Three bosons on a ring with a barrier

Three bosons (ħ = m = 1) move in the continuum on a ring of circumference 10, with −5 ≤ x ≤ 5, in the potential v(x) = χ[−0.25, 0.25], where χ is 1 on its interval and 0 elsewhere. They have the Gaussian repulsion w(r) = 2 exp(−4r²) along the chord r = (10/π)|sin(πΔx/10)|. E is the lowest level without flux. What does a flux Φ of half a quantum do?

Bounds, including those on one-particle levels, are rounded outwards (lower ones down, upper ones up). Gaps come from the printed numbers.

The lowest one-particle levels are:
Φ | orbital | free wavenumber | energy to first order in v | certified at least
0 | 1 | 0 | 0 + 0.050 | 0.027
0 | 2, 3 | ±(1/5)π | 0.197 + 0.050 ± 0.049 | 0.198, 0.283
0 | 4, 5 | ±(2/5)π | 0.790 + 0.050 ± 0.047 | 0.792, 0.886
½ | 1, 2 | ±(1/10)π | 0.049 + 0.050 ± 0.050 | 0.049, 0.116
Dropping w gives E ≥ 3 × 0.027 = 0.081.

A preliminary trial state gives E ≤ 0.39. Bazley's inequality w ≥ P[P(w + c)⁻¹P]⁻¹P − c holds for any projection P and shift c > 0. If P keeps the orbital products with energy under the cutoff 0.39 + 3c, all others stay at or above 0.39, and a finite matrix gives the bound. Projected singly, the pairs in the orbitals (1,1,1), even or odd under exchange, would trade means for harmonic means:
pair | number | ⟨w⟩ | 1/⟨1/(w + 0.05)⟩ − 0.05
(1,1) even | 3 | 0.208 | 0.014
First order is about 0.081 + 3 × 0.208 ≈ 0.705. The cutoff 0.54 keeps five states and gives 0.133. The best trial state's main configurations in the first eight orbitals have these uncertified weights.
orbitals | energy | in that matrix's lowest state | in the best trial state
(1,1,1) | 3 × 0.027 = 0.081 | 0.9895 | 0.7338
(1,2,2) | 0.027 + 2 × 0.198 = 0.423 | 0.0058 | 0.0983
(1,1,3) | 2 × 0.027 + 0.283 = 0.337 | 0.0047 | 0.0840
(1,3,3) | 0.027 + 2 × 0.283 = 0.593 | left out | 0.0345
(2,3,4) | 0.198 + 0.283 + 0.792 = 1.273 | left out | 0.0125
(1,4,4) | 0.027 + 2 × 0.792 = 1.611 | left out | 0.0083
(2,2,5) | 2 × 0.198 + 0.886 = 1.282 | left out | 0.0077
all others | – | under 0.0005 | 0.0209

Rayleigh–Ritz gives upper bounds, and gaps are relative to w's effect, 0.297.
c | cutoff | states | lower | upper | gap | time
0.05 | 0.54 | 5 | 0.13 | 0.52 | 131% | 50 ms
0.3 | 1.29 | 19 | 0.24 | 0.44 | 67% | 50 ms
1 | 3.39 | 62 | 0.338 | 0.393 | 19% | 70 ms
2 | 6.39 | 159 | 0.367 | 0.382 | 5.1% | 80 ms
5 | 15.39 | 569 | 0.37726 | 0.37825 | 0.33% | 0.30 s
10 | 30.39 | 1509 | 0.377945 | 0.378006 | 0.021% | 2.2 s
At the fixed cutoff 15.39, c = 0.25 gives 0.36854, c = 2.5 gives 0.37643, c = 5 gives 0.37726 and c = 5.5 gives only the omitted states' 15.39 − 3 × 5.5 = −1.11. Altogether 0.377945 ≤ E ≤ 0.378006.

The same method encloses the other state.
state | bound without w | main orbitals and weight | lower | upper | minus E
lowest level at Φ = ½ | 0.147 | (1,1,1), 43% | 0.486662 | 0.486712 | [0.108656, 0.108767]
The flux raises the ground state by between 0.108656 and 0.108767.

Other repulsions give:
w | ground state at Φ = 0 | at Φ = ½ | shift
0.2 exp(−4r²) | [0.13714, 0.13722] | [0.21913, 0.21923] | [0.08191, 0.08209]
0.5 exp(−4r²) | [0.20154, 0.20179] | [0.29754, 0.29788] | [0.09575, 0.09634]
exp(−4r²) | [0.27932, 0.27992] | [0.38498, 0.38569] | [0.10506, 0.10637]
3 exp(−4r²) | [0.4361, 0.4372] | [0.5434, 0.5445] | [0.1062, 0.1084]